A one-dimensional cluster A₃BC with contact forces

The real line holds three bosons A of mass 5, one particle B of mass 1 and one particle C of mass 5. H = Σpᵢ²/2mᵢ + Σgᵢⱼδ(xᵢ − xⱼ) over ten pairs (ħ = 1), where g(AA) = −4, g(AB) = −3, g(AC) = −1 and g(BC) = −4. Is A₃BC stable, and where is the bottom E of its spectrum?

Decimal bounds, including those on the margin of stability, are rounded outwards (lower ones down, upper ones up). Percentages come from the printed bounds.

A pair of reduced mass μ has the cusp exp(−κ|x|), with κ = −μg: κ(AA) = 4 × 5/2 = 10, κ(AB) = 3 × 5/6 = 5/2, κ(AC) = 1 × 5/2 = 5/2 and κ(BC) = 4 × 5/6 = 10/3. So A₂ is bound at −½ × 10 × 4 = −20, AB is bound at −½ × 5/2 × 3 = −15/4, AC is bound at −½ × 5/2 × 1 = −5/4 and BC is bound at −½ × 10/3 × 4 = −20/3.

Hall–Post: the internal kinetic energy is the sum of the pairs' relative ones with weights (mᵢ + mⱼ)/21, and each weight divides that pair's energy. That gives E ≥ −3 × 20/(10/21) − 3 × (15/4)/(2/7) − 3 × (5/4)/(10/21) − (20/3)/(2/7) = −2359/12 ≥ −196.5834.

Barta: E is at least the least Hψ/ψ of any positive ψ. The product ψ of the ten cusps cancels every δ, and decays in each gap at the rate a = Σκ of the pairs spanning it. With vᵢ = −∂ᵢ ln ψ/mᵢ, the ten orderings up to reflection have
ordering | a | v | Hψ/ψ = −Σ½mv² | probability, rounded to sum to 1
AAABC | 25, 30, 15, 65/6 | −5, −1, 3, 25/6, 13/6 | −1295/12 | 0.1773
AAACB | 25, 30, 15, 65/6 | −5, −1, 3, 5/6, 65/6 | −1775/12 | 0.1773
AABAC | 25, 30, 185/6, 65/6 | −5, −1, −5/6, 4, 13/6 | −1405/12 | 0.0863
AABCA | 25, 30, 185/6, 25 | −5, −1, −5/6, 7/6, 5 | −525/4 | 0.0374
AACAB | 25, 30, 185/6, 65/6 | −5, −1, −1/6, 4, 65/6 | −655/4 | 0.0863
AACBA | 25, 30, 185/6, 25 | −5, −1, −1/6, 35/6, 5 | −1735/12 | 0.0374
ABAAC | 25, 185/6, 185/6, 65/6 | −5, −35/6, 0, 4, 13/6 | −525/4 | 0.0839
ABACA | 25, 185/6, 185/6, 25 | −5, −35/6, 0, 7/6, 5 | −1745/12 | 0.0364
ACAAB | 25, 185/6, 185/6, 65/6 | −5, −7/6, 0, 4, 65/6 | −1975/12 | 0.0839
BAAAC | 65/6, 185/6, 185/6, 65/6 | −65/6, −4, 0, 4, 13/6 | −1805/12 | 0.1938
The least value, in ACAAB, proves E ≥ −1975/12 ≥ −164.5834. The probabilities go as 1/Πa, and averaging with their unrounded values gives E ≤ −163669/1176 ≤ −139.1743.

The v need not be a gradient. Squaring ∂ᵢ + mᵢvᵢ proves E ≥ −max Σ½mv² whenever the separation speeds of two neighbours, before and after their exchange, add up to at least −2g: 8 for AA, 6 for AB, 2 for AC and 8 for BC. The optimum rounds to this, with v reversed and negated in mirror images.
ordering | v | Σ½mv²
AAABC | −5.53, −1.53, 2.47, 4.26, 3.75 | 141.7868
AAACB | −5.1, −1.1, 2.9, 1.32, 9.83 | 141.74545
AABAC | −5.46, −1.46, −0.19, 4.02, 2.94 | 141.88605
AABCA | −5.28, −1.28, −0.65, 1.8, 4.88 | 141.63925
AACAB | −4.84, −0.84, 0.06, 3.64, 9.84 | 141.8738
AACBA | −4.94, −0.94, −0.27, 5.28, 5.08 | 141.85545
ABAAC | −5.45, −4.87, −0.14, 3.86, 2.7 | 141.6377
ABACA | −5.24, −5.21, 0.16, 1.49, 4.65 | 141.88655
ACAAB | −4.54, −1.21, −0.11, 3.89, 9.86 | 141.65955
BAAAC | −9.61, −4.19, −0.19, 3.81, 2.48 | 141.8228
In BAAAC, for instance, BA has 5.42 + 0.58 = 6 with ABAAC, AA has 2 × 4 = 8 and AC has −1.33 + 3.33 = 2 with BAACA. Hence E ≥ −141.88655.

For an upper bound, let the rate in a gap depend freely on the two groups that it separates: a = 25.5 for A–A₂BC, 9.9 for B–A₃C, 13.7 for C–A₃B, 31.4 for A₂–ABC, 30.7 for AB–A₂C, 31.9 for AC–A₂B and 17.7 for BC–A₃.
ordering | probability, rounded to sum to 1 | v | Σ½mv² | contacts Σga
AAABC | 0.1340 | −5.1, −1.18, 2.74, 4, 2.74 | 114.0 | −102 − 125.6 − 53.1 − 54.8 = −335.5
AAACB | 0.1854 | −5.1, −1.18, 2.74, 1.56, 9.9 | 142.4 | −102 − 125.6 − 17.7 − 39.6 = −284.9
AABAC | 0.0743 | −5.1, −1.18, −0.5, 3.64, 2.74 | 120.5 | −102 − 94.2 − 95.7 − 13.7 = −305.6
AABCA | 0.0399 | −5.1, −1.18, −0.5, 1.28, 5.1 | 137.8 | −102 − 94.2 − 127.6 − 25.5 = −349.3
AACAB | 0.1069 | −5.1, −1.18, 0.14, 4.16, 9.9 | 160.8 | −102 − 31.4 − 30.7 − 29.7 = −193.8
AACBA | 0.0415 | −5.1, −1.18, 0.14, 5.2, 5.1 | 147.1 | −102 − 31.4 − 122.8 − 76.5 = −332.7
ABAAC | 0.0760 | −5.1, −5.2, −0.24, 3.64, 2.74 | 130.6 | −76.5 − 92.1 − 127.6 − 13.7 = −309.9
ABACA | 0.0409 | −5.1, −5.2, −0.24, 1.28, 5.1 | 147.8 | −76.5 − 92.1 − 31.9 − 25.5 = −226
ACAAB | 0.1052 | −5.1, −1.28, 0.24, 4.16, 9.9 | 161.5 | −25.5 − 31.9 − 122.8 − 29.7 = −209.9
BAAAC | 0.1959 | −9.9, −4.16, −0.24, 3.64, 2.74 | 144.3 | −29.7 − 122.8 − 127.6 − 13.7 = −293.8
The unrounded entries give E ≤ −140.7264, and sums of 3, 8 and 24 such functions, with identical particles told apart and then symmetrized, give −140.8450, −140.9889 and −141.0797 (3.9 s).

Against E ≤ −141.0797, relative gaps are 39% for Hall–Post, 17% for Barta and 0.50% for the unrounded v, whose bound is −141.7789 (40 ms). Uncertified, the optimum's multipliers (and the trial state) give probability 0.207 (0.201) to BAAAC, 0.195 (0.185) to AAACB and 0.102 (0.124) to AAABC, the trial state's three likeliest orderings, while ⟨δ⟩ is 14.26 (14.26) for AA, 6.84 (6.71) for AB, 8.20 (8.37) for AC and 6.56 (6.32) for BC.

The same bound on the fragments gives thresholds of at least −108.7715 for C + A₃B, at least −91.7188 for B + A₃C, −260/3 for BC + A₃, at least −54.6382 for A + A₂BC, at least −36.1527 for A₂ + ABC, at least −34.5916 for AC + A₂B and at least −28.8972 for AB + A₂C. So A₃BC is stable, by at least 32.3082, or about 23% of |E|.